Shifting the density of three strictly correlated dipoles on 7 sites of a triangular lattice

A finite lattice model has three dipoles, at most one per site. Along two unit vectors at 60°, the sites are A (1,0), B (2,0), C (1,1), D (2,1), E (0,2), F (1,2), G (0,3):

  A B
   C D
  E F
   G

The dipolar pair energy 216/r³ is rounded to w = 216, 42, 27, 12 at squared distances r² = 1, 3, 4, 7. For 0 ≤ x ≤ 0.9 the mean occupations are ρ = A 0.2, B x, C x, D 0.5, E 0.4, F 0.9 − x, G 1 − x. A plan is a mixture of configurations (lists of occupied sites) with these means, and V(x) is the least mean repulsion of any plan.

The pair energies are
    B   C   D   E   F   G
A 216 216  42  42  27  12
B     216 216  27  42  12
C         216 216 216  42
D              42 216  27
E                 216 216
F                     216

Lower bounds. For a potential u on the sites, let c be the least of repulsion minus summed u over the 35 configurations. Averaging over a plan gives V(x) ≥ c + Σ u_i ρ_i(x), a line of slope u_B + u_C − u_F − u_G. Each u below is optimal at the stated x, and a configuration that attains c is in brackets.
1. At x = 0, u = (0, 15, 219, 204, 393, 567, 378) has c = 255 − 945 = −690 (AFG) and Σuρ = 1147.5 − 711x, so V ≥ 457.5 − 711x.
2. At x = 0.9, u = (378, 552, 552, 378, 189, 189, 0) has c = 648 − 1482 = −834 (ABC) and Σuρ = 510.3 + 915x, so V ≥ −323.7 + 915x.
3. Lines 1 and 2 cross at x ≈ 0.48, where u = (30, 45, 234, 60, 45, 204, 0) has c = 459 − 468 = −9 (ACF) and Σuρ = 237.6 + 75x, so V ≥ 228.6 + 75x.
4. Lines 1 and 3 cross at x ≈ 0.29, where u = (0, 15, 219, 204, 219, 393, 204) has c = 255 − 597 = −342 (AFG) and Σuρ = 747.3 − 363x, so V ≥ 405.3 − 363x.
5. Lines 2 and 3 cross at x ≈ 0.66, where u = (189, 348, 537, 363, 189, 204, 0) has c = 474 − 1089 = −615 (ACD) and Σuρ = 478.5 + 681x, so V ≥ −136.5 + 681x.
6. Lines 3 and 4 cross at x ≈ 0.40, where u = (0, 0, 204, 15, 30, 189, 0) has c = 459 − 393 = 66 (ACF) and Σuρ = 189.6 + 15x, so V ≥ 255.6 + 15x.
7. Lines 3 and 5 cross at x ≈ 0.60, where u = (30, 189, 378, 204, 189, 204, 0) has c = 126 − 423 = −297 (ADE) and Σuρ = 367.2 + 363x, so V ≥ 70.2 + 363x.
8. Lines 2 and 5 cross at x = 0.8, where u = (363, 537, 552, 378, 189, 204, 0) has c = 285 − 1104 = −819 (ABF) and Σuρ = 520.8 + 885x, so V ≥ −298.2 + 885x.
9. Lines 4 and 6 cross at x ≈ 0.40, where u = (0, 15, 204, 204, 204, 378, 189) has c = 81 − 393 = −312 (ADG) and Σuρ = 712.8 − 348x, so V ≥ 400.8 − 348x.
10. Lines 3 and 7 cross at x = 0.55, where u = (30, 189, 234, 204, 45, 204, 0) has c = 126 − 279 = −153 (ADE) and Σuρ = 309.6 + 219x, so V ≥ 156.6 + 219x.
11. Lines 5 and 8 cross at x ≈ 0.79, where u = (189, 363, 552, 378, 189, 204, 0) has c = 474 − 1119 = −645 (ACD) and Σuρ = 486 + 711x, so V ≥ −159 + 711x.

Upper bounds. At both ends, and wherever the highest line changes, a plan attains it:
x = 0: 0.4 DFG + 0.3 EFG + 0.2 AFG + 0.1 DEG costs 0.4·459 + 0.3·648 + 0.2·255 + 0.1·285 = 457.5.
Lines 1 and 4, x = 52.2/348 = 0.15: 0.25 DEG + 0.25 DFG + 0.2 AFG + 0.15 BEF + 0.15 CFG costs 0.25·285 + 0.25·459 + 0.2·255 + 0.15·285 + 0.15·474 = 350.85.
Lines 4 and 9, x = 4.5/15 = 0.3: 0.3 BEF + 0.3 CDG + 0.2 AFG + 0.1 DEG + 0.1 DFG costs 0.3·285 + 0.3·285 + 0.2·255 + 0.1·285 + 0.1·459 = 296.4.
Lines 9 and 6, x = 145.2/363 = 0.4: 0.4 BEF + 0.4 CDG + 0.1 ADG + 0.1 AFG costs 0.4·285 + 0.4·285 + 0.1·81 + 0.1·255 = 261.6.
Lines 6 and 3, x = 27/60 = 0.45: 0.4 BEF + 0.35 CDG + 0.15 ADG + 0.05 ACF + 0.05 BCG costs 0.4·285 + 0.35·285 + 0.15·81 + 0.05·459 + 0.05·270 = 262.35.
Lines 3 and 10, x = 72/144 = 0.5: 0.3 BEF + 0.3 CDG + 0.1 ADE + 0.1 ADG + 0.1 BCF + 0.1 BCG costs 0.3·285 + 0.3·285 + 0.1·126 + 0.1·81 + 0.1·474 + 0.1·270 = 266.1.
Lines 10 and 7, x = 86.4/144 = 0.6: 0.2 ADE + 0.2 BCF + 0.2 BCG + 0.2 CDG + 0.1 BDE + 0.1 BEF costs 0.2·126 + 0.2·474 + 0.2·270 + 0.2·285 + 0.1·285 + 0.1·285 = 288.
Lines 7 and 5, x = 206.7/318 = 0.65: 0.25 BCF + 0.2 ADE + 0.2 BCG + 0.15 BDE + 0.15 CDG + 0.05 BCE costs 0.25·474 + 0.2·126 + 0.2·270 + 0.15·285 + 0.15·285 + 0.05·459 = 306.15.
Lines 5 and 11, x = 22.5/30 = 0.75: 0.25 BDE + 0.2 ACD + 0.2 BCG + 0.15 BCE + 0.15 BCF + 0.05 CDG costs 0.25·285 + 0.2·474 + 0.2·270 + 0.15·459 + 0.15·474 + 0.05·285 = 374.25.
Lines 11 and 8, x = 139.2/174 = 0.8: 0.2 ACD + 0.2 BCE + 0.2 BCG + 0.2 BDE + 0.1 BCD + 0.1 BCF costs 0.2·474 + 0.2·459 + 0.2·270 + 0.2·285 + 0.1·648 + 0.1·474 = 409.8.
Lines 8 and 2, x = 25.5/30 = 0.85: 0.3 BCE + 0.25 BCD + 0.15 ACD + 0.15 BCG + 0.1 BDE + 0.05 ABF costs 0.3·459 + 0.25·648 + 0.15·474 + 0.15·270 + 0.1·285 + 0.05·285 = 454.05.
x = 0.9: 0.3 BCD + 0.3 BCE + 0.1 ABC + 0.1 ACD + 0.1 BCG + 0.1 BDE costs 0.3·648 + 0.3·459 + 0.1·648 + 0.1·474 + 0.1·270 + 0.1·285 = 499.8.
Mixing neighbouring plans attains it in between, so V is exact throughout. Its greatest sag below its end-to-end chord is 216.3, and relative to that the largest gap was 69% with 2 lines, 23% with 3, 15% with 4, 7.0% with 5 or 6, 3.3% with 7 to 9 and 0.59% with 10.

At a kink two potentials are optimal, so their difference stops a combination of counts n from fluctuating:
x | slope | in every optimal plan
0.15 | −711 → −363 | n(EFG) = 2
0.3 | −363 → −348 | n(ABD) = 1
0.4 | −348 → 15 | 63n(AC) + 58n(B) + 5n(E) = 63, and also n(DF) = 1
0.45 | 15 → 75 | 2n(BD) + n(AC) − n(G) = 2, and also n(FG) = 1
0.5 | 75 → 219 | n(BD) = 1
0.6 | 219 → 363 | n(CE) = 1
0.65 | 363 → 681 | n(EFG) = 1
0.75 | 681 → 711 | n(BCD) = 2
0.8 | 711 → 885 | n(AB) = 1
0.85 | 885 → 915 | n(AB) − n(F) = 1
For any bias b between −348 and 15, V(x) − bx is least at x = 0.4.